Is there a gap in a qubit chain with the moves 0110 ↔ 1100 and 1101 ↔ 1111?

Each site of an infinite chain has the states |0⟩, |1⟩, and H = Σhᵢ, where hᵢ acts on 4 consecutive sites as P₁ + P₂ + P₃, with orthogonal projectors on
P₁: 3|0110⟩ − 2|1100⟩
P₂: 2|1101⟩ + |1111⟩
P₃: the span of |0001⟩, |0010⟩, |0011⟩
Bound Δ, the infimum of the positive spectrum over all finite defects and domain walls between zero-energy states.

All bounds are rounded outwards (lower ones down, upper ones up). The percentage width comes from the printed bounds, as does the percentage after “at least”, which is rounded down.

Up to period 3, the repeating patterns on which no term acts are 0 and 01.

Upper bounds. H maps a finite defect in such patterns only to other shapes and positions of it, and any positive level among these is at least Δ (z is the Bloch phase per step, tried at ±1). A search of hundreds of defects for low levels gave these examples:
- …000 11 000… only hops, in steps of 1. On it 13H = 39 − 6z − 6z⁻¹. At z = 1 this is 27/13.
- …000 1 000… cannot move. On it H = 2.
- …1010 01 000… cannot move. On it H = 1.
- …0101 1 000… reaches more than 1000 shapes. Keeping 3, 10, 40, 200, 1000 of them, always adding the narrowest neighbour (widths up to 3, 10, 40, 200, 1000), and minimizing ⟨H²⟩/⟨H⟩, which ignores zero modes, gives Δ ≤ 0.102, 0.0522823, 0.0522823, 0.0522823, 0.0522823.

On 5 sites, h₁+h₂ splits the strings on which it acts into connected classes:
00001 (and 6 more with this spectrum): 1
00010 (and 1 more with this spectrum): 2
00110 01100 11000: [[22,−6,0], [−6,13,−6], [0,−6,4]]/13, characteristic polynomial (x − 1)(169x² − 338x + 16), eigenvalues (13 − 3√17)/13, 1, (13 + 3√17)/13
01101 01111 11001: [[97,26,−30], [26,13,0], [−30,0,20]]/65, characteristic polynomial x(65x² − 130x + 29), eigenvalues 0, (65 − 6√65)/65, (65 + 6√65)/65
10110 11100 (and 1 more with this spectrum): [[9,−6], [−6,4]]/13, eigenvalues 0, 1
11011 11101 11111: [[4,0,2], [0,4,2], [2,2,2]]/5, eigenvalues 0, 4/5, 6/5

On 7 sites, h₁+h₂+h₃+h₄ has these lowest classes:
0000110 0001100 0011000 0110000 1100000: [[35,−6,0,0,0], [−6,39,−6,0,0], [0,−6,26,−6,0], [0,0,−6,13,−6], [0,0,0,−6,4]]/13, eigenvalues 0.0523, 1.04, 1.97, 2.50, …
0100110 0101100 0111000: [[22,−6,0], [−6,13,−6], [0,−6,4]]/13, characteristic polynomial (x − 1)(169x² − 338x + 16), eigenvalues (13 − 3√17)/13, 1, (13 + 3√17)/13
the 17 strings connected to 0110100: eigenvalues 0.00671, 0.0622, 0.103, 0.260, …
0110101 0110111 0111011 0111101 0111111 1100101 1100111: [[97,0,0,26,0,−30,0], [0,97,0,0,26,0,−30], [0,0,52,0,26,0,0], [26,0,0,65,26,0,0], [0,26,26,26,39,0,0], [−30,0,0,0,0,85,0], [0,−30,0,0,0,0,85]]/65, eigenvalues 0.0601, 0.705, 0.888, 1.06, …
1000110 1001100 1011000 1110000: [[35,−6,0,0], [−6,26,−6,0], [0,−6,13,−6], [0,0,−6,4]]/13, characteristic polynomial (169x² − 507x + 344)(13x² − 39x + 2), eigenvalues (39 − √1417)/26, (39 − √145)/26, (39 + √145)/26, (39 + √1417)/26
1011011 1011101 1011111 1110011: [[97,0,26,−30], [0,52,26,0], [26,26,26,0], [−30,0,0,85]]/65, characteristic polynomial 325x⁴ − 1300x³ + 1657x² − 714x + 36, eigenvalues 0.0578, 0.882, 1.12, 1.94

Lower bounds. Let εₘ be the least nonzero level of m consecutive terms with open ends. Terms more than 3 apart commute, so their products are ≥ 0, and ‖h‖ ≤ 1. Squaring the block and adding its translates, as Knabe did, then gives Δ ≥ (mεₘ − 3²)/(m − 3), which no length below makes positive. More flexibly, a semidefinite program makes Σᵢⱼhᵢhⱼ/(m − |i − j|) − γΣhᵢ/m + Y⊗1 − 1⊗Y ≥ 0 on the block, where Y acts on the excited states of m − 1 terms, within each class of strings that they connect. Over all translates Y cancels and only distant products are missing, so H² ≥ γH and Δ ≥ γ.
m | largest matrix | εₘ ≥ | in the class of | unknowns in Y | γ | seconds
4 | 17 | 0.00670 | 0110100 | 86 | fails (≈ −0.47) | 0.06
5 | 50 | 0.0125 | 01101001 | 368 | fails (≈ −0.023) | 0.2
6 | 127 | 0.0203 | 001101001 | 2208 | 0.0522822 | 3
7 | 301 | 0.0284 | 0001101001 | – | not run | 0.1

What mattered at m = 6. Each version of that inequality is limited by a worst block state (uncertified), whose products at distance 0, 1, … add up to about the best γ, in units of its energy. With Y = 0 it has 1, 1, 57, 8, 14, 19% of its energy on successive terms, whereas Y forces equal shares.
version | % of its energy in the leading parts of h | products by distance | γ
Y = 0 | P₁: 76, P₃: 15, P₂: 9 | 1.000, −0.216, −0.313, −0.922, 0.001, 0.0001 | none
no products beyond distance 3 | P₁: 52, P₂: 34, P₃: 14 | 1.000, −0.419, −0.691, 0.080 | none
full | P₁: 72, P₃: 28 | 1.0000, −1.0487, 0.0976, 0.0033, ≈0, ≈0 | 0.0522822

So 0.0522822 ≤ Δ ≤ 0.0522823, a width of under 0.001% of the upper bound. The level ε₇ ≤ 0.0285, with 5, 4, 27, 22, 28, 9, 5% of its energy on successive terms, lies at least 45% below Δ: the ends put it inside the bulk gap.